Frustrating spins 1/2 and 1 on a 9-site fragment of the body-centred cubic lattice

Sites 1, 2, 3, 4, 6 have spin s = 1; sites 5, 7, 8, 9 have spin s = 1/2. H = Σ J Sᵢ·Sⱼ over 12 bonds:
J = 1 on 1–4, 4–6, 5–7, 5–8, 7–9, 8–9
J = −1 on 1–5, 2–5, 3–5, 4–7, 4–8
J = x on 6–9
As x rises from 0, bound the first point x* at which the ground state's total spin changes.

Bounds are rounded outwards (lower ones down, upper ones up), and the intercepts and slopes of the states' lines are rounded up. Percentages come from the printed bounds.

Write H = A + xB. For x ≤ 0, Lieb–Mattis applies to the sublattices {1,2,3,5,6,9} and {4,7,8}, of spins 4×1 + 2×1/2 = 5 and 1 + 2×1/2 = 2, so S = 3. Let E be the lowest energy with S = 3, and F that of the other 7 sectors. Certified diagonalization (<0.1 s) gives, at x = 0:
S | multiplets | energy ≥ | slope ⟨B⟩ ≤
0 | 72 | −5.544 | 0.327
1 | 178 | −5.892 | 0.403
2 | 200 | −6.282 | 0.411
3 | 152 | −6.717 | 0.414
4 | 83 | −5.690 | 0.403
5 | 32 | −4.118 | 0.470
6 | 8 | −2.125 | 0.475
The one sector left out has energy ≥ 0.499.

Split B into solvable pieces:
  S₆·S₉ ≥ −(1/2)×(1 + 1) = −1
So B ≥ −1. By Weyl, F ≥ −6.282 − x while E's state at x = 0 gives E ≤ −6.716 + 0.414x, so x* ≥ 0.434/1.414 ≥ 0.306.

E and F are concave, so they lie above their chords and below their states' lines ⟨A⟩ + x⟨B⟩. The spin holds while one of E's lines is under F's chords, and has changed once one of F's lines is under E's chords. A coarse scan first finds the spin changed at x = 1, so start there.
x = 1: E ≥ −6.405 with line −6.42 + 0.016x, and F ≥ −6.62 (S = 2) with line −5.712 − 0.906x.
  −6.716 + 0.414x minus F's chord is −0.434 at 0 and 0.318 at 1, so x* ≥ 1×0.434/0.752 ≥ 0.57.
  −5.712 − 0.906x minus E's chord is 1.005 at 0 and −0.213 at 1, so x* ≤ 1×1.005/1.218 ≤ 0.83.
x = 0.7: E ≥ −6.46 with line −6.659 + 0.287x, and F ≥ −6.367 (S = 2) with line −5.848 − 0.74x.
  [0, 0.7] is safe: at worst, at 0.7, −6.458 < −6.367.
  −6.659 + 0.287x minus F's chord is −0.0911 at 0.7 and 0.248 at 1, so x* ≥ 0.7 + 0.3×0.0911/0.3391 ≥ 0.780.
  −5.848 − 0.74x minus E's chord is 0.094 at 0.7 and −0.183 at 1, so x* ≤ 0.7 + 0.3×0.094/0.277 ≤ 0.802.
x = 0.81: E ≥ −6.4308 with line −6.6136 + 0.2259x, and F ≥ −6.4534 (S = 2) with line −5.7811 − 0.8298x.
  −6.6136 + 0.2259x minus F's chord is −0.08847 at 0.7 and 0.022779 at 0.81, so x* ≥ 0.7 + 0.11×0.08847/0.111249 ≥ 0.7874.
  −5.7811 − 0.8298x minus E's chord is 0.09804 at 0.7 and −0.022438 at 0.81, so x* ≤ 0.7 + 0.11×0.09804/0.120478 ≤ 0.7896.

So 0.7874 ≤ x* ≤ 0.7896. The width is 0.28% of the lower end, and Weyl's bound reached 39% of that end. To first order in x, S = 0 would cross at (−5.544 + 6.717)/(0.414 − 0.327) ≈ 13.5. Classical spins start to cant near 0.522. Further diagonalization finds a ground state with S = 2 at x = 0.792, 1, 1.5, 2, 3, 5 and 10.